Quantum free energy of scalar vibrations on the simple cubic lattice with third neighbours at T = 1/4

The infinite simple cubic lattice with third neighbours has a site at each integer (r₁,r₂,r₃). Bonds join sites that differ by (1,0,0), (0,1,0), (0,0,1), (1,−1,−1), (1,−1,1), (1,1,−1) or (1,1,1). Each site has one displacement u, with mass 1. Bonds have energy ½κ(u − u′)², with κ = 1 on every bond. With ħ and Boltzmann's constant 1, bound W, the excess of the quantum over the classical free energy per mode.

Bounds are rounded outwards (lower ones down, upper ones up), and the gaps between them come from the printed numbers.

W is the mean of g = T ln(sinh y/y), y = 2√x, over the eigenvalues x = ω² of D, the matrix of force constants. As a sum of T ln(1 + x/ν²) over Matsubara frequencies ν, g(x) has derivatives of alternating sign. The largest absolute row sum of D is 28, so x ≤ 28.

Summing the squares in a row of Dᵏ gives the diagonal of D²ᵏ.
D²: 14² + 14×1² = 210; D⁴: 210² + 14×28² + 12×6² + 6×5² + 36×2² + 8×1² = 55810; D⁶: 3332² + 6×663² + 8×648² + 12×252² + 6×210² + 36×84² + 8×42² + 24×33² + 24×15² + 6×13² + 24×12² + 24×6² + 48×3² + 8×1² = 18430956.

For k = 0, 1, …, the moments mₖ = ⟨xᵏ⟩ begin 1, 14, 210, 3332, 55810, 987084, 18430956, 362637240. The means of (28 − x)xᵏ begin 14, 182, 2548, 37486, 575596, 9207396.

A Gauss, Radau or Lobatto rule replaces the spectrum by a few weighted nodes with the same moments up to order K, fixing none, one or both ends of x's range as nodes. The others are the roots of a polynomial that is orthogonal under the weight which vanishes at those ends. The rule integrates a Hermite interpolant of g, whose remainder has one sign, so rules with a node at 0 give lower bounds and the others upper bounds.
K = 1: Lobatto gives (1/2) g(0) + (1/2) g(28), so W ≥ 0.941.
   Gauss gives g(14), so W ≤ 1.195.
K = 2: Radau gives (1/15) g(0) + (14/15) g(15), so W ≥ 1.167.
   Radau gives (14/15) g(13) + (1/15) g(28) ≈ 1.060 + 0.126, so W ≤ 1.186.
K = 3: Lobatto gives (1/28) g(0) + (13/14) g(14) + (1/28) g(28) ≈ 0 + 1.109061 + 0.067238, so W ≥ 1.1762.
   Gauss, from the roots of x² − 28x + 182, gives 0.5000 g(14 − √14) + 0.5000 g(14 + √14) ≈ 0.48192 + 0.69999, so W ≤ 1.1820.
K = 4: Radau, from the roots of 91x² − 2915x + 22067, gives 0.01663 g(0) + 0.7252757 g(12.27039) + 0.258093 g(19.7626) ≈ 0 + 0.791626 + 0.387968, so W ≥ 1.1795.
   Radau, from the roots of 91x² − 2181x + 11791, gives 0.25809 g(8.2374) + 0.72528 g(15.730) + 0.016631 g(28) ≈ 0.2129 + 0.9371 + 0.0313, so W ≤ 1.1813.
K = 5: Lobatto, from the roots of 91x² − 2548x + 16929, gives 0.01084 g(0) + 0.4891606 g(10.84294) + 0.4891606 g(17.15706) + 0.0108394 g(28) ≈ 0 + 0.490099 + 0.669749 + 0.020407, so W ≥ 1.18025.
   Gauss, from the roots of 7x³ − 294x² + 3651x − 12698, gives 0.10538 g((98 − √3255)/7) + (367/465) g(14) + 0.105376 g((98 + √3255)/7) ≈ 0.06764 + 0.94266 + 0.17065, so W ≤ 1.18095.
K = 6: Radau, from the roots of 2330083x³ − 109992421x² + 1603830494x − 7167970657, gives 0.006824 g(0) + 0.23062 g(8.7257) + 0.700963 g(15.0423) + 0.06159 g(23.44) ≈ 0 + 0.19824 + 0.87886 + 0.10346, so W ≥ 1.18056.
   Radau, from the roots of 2330083x³ − 85734551x² + 924610134x − 2655207127, gives 0.0615915 g(4.56271) + 0.700963 g(12.9577) + 0.230621 g(19.2743) + 0.00682419 g(28) ≈ 0.03275 + 0.79423 + 0.34102 + 0.01285, so W ≤ 1.18085.

Gaps are relative to the last row's midpoint, W ≈ 1.18, and some odd K are skipped.
K | W ≥ | W ≤ | gap/W
6 | 1.18056 | 1.18085 | 0.025%
7 | 1.18065 | 1.18079 | 0.012%
8 | 1.180710 | 1.180767 | 0.0048%
10 | 1.180738 | 1.180752 | 0.0012%
12 | 1.1807444 | 1.1807476 | 0.00027%
14 | 1.18074587 | 1.18074668 | 6.9×10⁻⁵%
These rules and 16 exact moments took 0.07 s. The Wigner–Kirkwood series begins 7/3 − 14/3 + 7616/405 − 89296/945 ≈ −78.02, with growing terms. At K = 8, knowing only x ≤ 56 gives W ≤ 1.180778, and having no ceiling W ≤ 1.180786, which multiply the gap by 1.2 and 1.3.

The derivatives of √x and ln x alternate too, so the K = 14 rules put the zero-point energy per mode at 1.85116 ≤ ⟨ω⟩/2 ≤ 1.85133. For the classical free energy T⟨ln(ω/T)⟩ they give only the upper bound 0.6706, since the lower rule has a node at ω = 0.